A local energy with a node for a cosh-type well in two-dimensional hyperbolic space

A particle in two-dimensional hyperbolic space of curvature −1 has H = −∇² + V with V = (1/2) cosh⁴r + sech²r (ħ²/2m = 1), where r is the distance from a fixed point. E₀ < E₁ < … are its levels among radial states. Bound the excited level E₁.

Bounds are rounded outwards (lower ones down, upper ones up). Gaps and percentages come from the rounded numbers as printed.

Here ∇²ψ = ψ″ + ψ′ coth r, with weight sinh r. Put y = sech²r ∈ (0, 1], so that y′ = −2y tanh r, tanh²r = 1 − y and V = 1/(2y²) + y.

Let ξ = P exp(−∫W dr) have one node. States that vanish at ξ's node form a subspace of codimension one, on which Barta's argument works on each side, so E₁ ≥ inf U with U = Hξ/ξ = V + div W − W² + (2WP′ − ∇²P)/P and div W = W′ + W coth r. W is chosen to cancel the pole, and primes mean d/dr.

Take P = y − 2/3 and W = (2/(3y) + 1/2) tanh r. Then
  2WP′ − ∇²P = −8/3 − 4y/3 + 8y² = (4 + 8y)(y − 2/3)
  V + div W − W² = 1/(18y²) + 16/(9y) + 1/4 + 7y/4
  U = 1/(18y²) + 16/(9y) + 17/4 + 39y/4
  y²(U − 38/3) = 1/18 + 16y/9 − 101y²/12 + 39y³/4 = (39/4)y(y − 101/234)² + (1/18 − 217y/5616) ≥ 0
so E₁ ≥ 38/3 > 12.66.

Upper bound. The eigenvalues of H on any two-dimensional subspace, its Ritz values, lie above E₀ and E₁ in turn. Take φ = sech⁴r and the orthogonal χ = (y − 7/9)φ. Matrix elements are taken as (g, Hh) = ∫(g′h′ + Vgh). Averaging over the normalized φ², ⟨yⁿ⁺¹⟩/⟨yⁿ⟩ = (2n + 7)/(2n + 9), so ⟨1/y²⟩ = 7/3, ⟨1/y⟩ = 7/5, ⟨y⟩ = 7/9, ⟨y²⟩ = 7/11 and ⟨y³⟩ = 7/13. Then
  (φ, Hφ) = ⟨1/(2y²) + 16 − 15y⟩ = 7/6 + 16 − 35/3 = 11/2
  (φ, Hχ) = ⟨−7/(18y²) + 1/(2y) − 112/9 + 107y/3 − 23y²⟩ = −49/54 + 7/10 − 112/9 + 749/27 − 161/11 = 224/495
  (χ, Hχ) = ⟨49/(162y²) − 7/(9y) + 1649/162 − 1253y/27 + 646y²/9 − 35y³⟩ = 343/486 − 49/45 + 1649/162 − 8771/243 + 4522/99 − 245/13 = 30802/57915
  ‖χ‖² = ⟨49/81 − 14y/9 + y²⟩ = 49/81 − 98/81 + 7/11 = 28/891
The Ritz values solve (E − 11/2)(E − 15401/910) = 1792/275, so E₀ ≤ 10203/910 − √((2599/455)² + 1792/275) < 4.96 and E₁ ≤ 10203/910 + √((2599/455)² + 1792/275) < 17.47.

So 12.66 ≤ E₁ ≤ 17.47, a gap of 49% of the spacing E₁ − E₀ (9.90). Numerically (uncertified) E₁ ≈ 14.678. On the same scale the lower bound misses it by 20%, and the upper by 28%.